Pairing of 22 active nucleons in orbits of a spherical Nilsson potential: quasi-spin bounds

Above a frozen core, the model keeps four levels (0i11/2, 1g9/2, 0k17/2, 1g7/2) at ε = 0, 1.1, 5.1, 5.4 MeV, with room for Ω = 6, 5, 9, 4 time-reversed pairs. All 22 nucleons are paired (seniority 0). With p_j pairs in level j, and S₊ = Σ S_j₊ creating a pair in any state,
H = 2.2 p₂ + 10.2 p₃ + 10.8 p₄ − G S₊S₋, G = 0.1 MeV.
Bound the lowest energy E in this sector.

Bounds are rounded outwards (lower ones down, upper ones up), and the terms that go into them to the safe side. Gaps come from the printed numbers, unless stated otherwise.

The levels are quasi-spins 3, 5/2, 9/2, 2, with S_j₊S_j₋ = p_j(Ω_j − p_j + 1). The Fermi sea p = (6, 5, 0, 0) gives E ≤ 11 − 0.1·(6·1 + 5·1) = 9.9. The total quasi-spin is ≤ 12, so its Casimir gives S₊S₋ ≤ 11·14 = 154 and E ≥ 11 − 0.1·154 = −4.4. The state φ that attains 154 fills each level to 11/24, and has energy (11/24)·146 − 15.4 ≤ 51.5167.

Schur complement. The state φ draws 11 of 24 places without replacement, so its energy variance is (11·13/23)·[1427.12/24 − (146/24)²] ≤ 139.62016. Orthogonal to φ the quasi-spin is ≤ 11, so S₊S₋ ≤ 10·13 and H ≥ 11 − 0.1·130 = −2. With φ's energy rounded down, the lower root of (51.51666 − E)(−2 − E) = 139.62016 gives E ≥ −4.4928.

Barta. No off-diagonal element of H is positive, so E is at least the least local energy Hψ/ψ of any ψ > 0. With the amplitude Π x_j^p_j on each placement of the 11 pairs, Hψ/ψ = Σ 2ε_j p_j − G[11 + (Σ p_j/x_j)(Σ (Ω_j − p_j) x_j)]. For x = 1, 1, 0.12, 0.113, the five lowest of the 186 fillings p and the highest are
(0, 0, 7, 4): 114.6 − 0.1·(11 + 93.73157·11.24) ≥ 8.1457
(0, 0, 8, 3): 114 − 0.1·(11 + 93.21534·11.233) ≥ 8.1912
(6, 5, 0, 0): 11 − 0.1·(11 + 11·1.532) ≥ 8.2148
(0, 0, 9, 2): 113.4 − 0.1·(11 + 92.69912·11.226) ≥ 8.2359
(6, 4, 1, 0): 19 − 0.1·(11 + (55/3)·2.412) ≥ 13.4780
(0, 5, 2, 4): 74.6 − 0.1·(11 + 57.0649·6.84) ≥ 34.4676
So E ≥ 8.1457.

Two-level pieces. Write H as a sum of three pieces, each with one step of the spectrum and a share of G, so that E is at least the sum of their minima. With q pairs above level k, a piece is tridiagonal in q, for two quasi-spins that Perron–Frobenius makes maximal.
k | piece | quasi-spins | q | lowest ≥
1 | 2.2 q − 0.00001 S₊S₋ | 3, 9 | 5 to 11 | 10.99923
2 | 8 q − 0.09998 S₊S₋ | 11/2, 13/2 | 0 to 11 | −1.35296
3 | 0.6 q − 0.00001 S₊S₋ | 10, 2 | 0 to 4 | −0.00111
Piece 1 has diagonal (10.99924, 13.19912, 15.39904, 17.599, 19.799, 21.99904, 24.19912) and off-diagonal −0.00001·(√468, √840, √1056, √1080, 30, √528). Shifted by −10.99923, its pivots are 1.00×10⁻⁵, 2.20, 4.40, 6.60, 8.80, 11.0, 13 > 0.
Piece 3 has diagonal (−0.0011, 0.59886, 1.19886, 1.7989, 2.39898) and off-diagonal −0.00001·(√440, √660, √648, √416). Shifted by 0.00111, its pivots are 1.00×10⁻⁵, 0.596, 1.20, 1.80, 2.4 > 0.
Summing all three, E ≥ 9.6451.

Pair vibrations (RPA). Close the lowest two levels, with eleven pairs and energy 11. Let b = S_j₋/√Ω_j above and S_j₊/√Ω_j below. Then b†b is at most the number of excitations and [b, b†] ≤ 1, so Bogoliubov's sum of squares for true bosons, if stable, still bounds H from below. The modes solve
6/z + 5/(z − 2.2) + 9/(10.2 − z) + 4/(10.8 − z) = 1/0.1.
At z = 3.00156 the left side is at most 1.998961 + 6.237837 + 1.250271 + 0.512924 < 1/0.1, so this chemical potential is stable, and the roots below that are ≤ 0.51506 and 3.00156. Their shifts from the closed levels give the zero-point energy, so E ≥ 11 − (0.51506 − 0) − (3.00156 − 2.2) ≥ 9.6833.

The projected BCS state (S₁₊ + 0.76 S₂₊ + 0.013 S₃₊ + 0.012 S₄₊)¹¹|0⟩/11! has a squared norm of about 0.0663, the t¹¹ coefficient of (1 + t)⁶ (1 + 0.5776 t)⁵ (1 + 0.000169 t)⁹ (1 + 0.000144 t)⁴. It has ⟨p⟩ ≈ 5.99, 4.98, 0.0219, 0.00829 and, from unrounded values, Σ 2ε_j⟨p_j⟩ ≤ 11.273746 and ⟨S₊S₋⟩ ≥ 15.787341, so E ≤ 11.273746 − 0.1·15.787341 ≤ 9.69502. Barta's least and greatest local energies Hψ/ψ for a converged ψ > 0 (186 components, 20 ms) give 9.69265 ≤ E ≤ 9.69266, with ⟨p⟩ ≈ 5.99, 4.98, 0.0225, 0.00865. That upper bound is a gain of 0.20734 MeV on the sea, of which this projected state misses 1.1%.

The column G = 0.1 gives the gap from each lower bound above to 9.69266, as a share of that gain. The other two use their own gains, and retuned, unrounded bounds.
method | G = 0.025 | G = 0.1 | G = 0.4 | time
Casimir | 34637% | 6797% | 261% | <1 ms
Schur | 52305% | 6842% | 218% | <1 ms
Barta | 923% | 746% | 48% | 40 ms
two-level pieces | 19% | 23% | 14% | 60 ms
bosons | 0.63% | 4.5% | 102% | 60 ms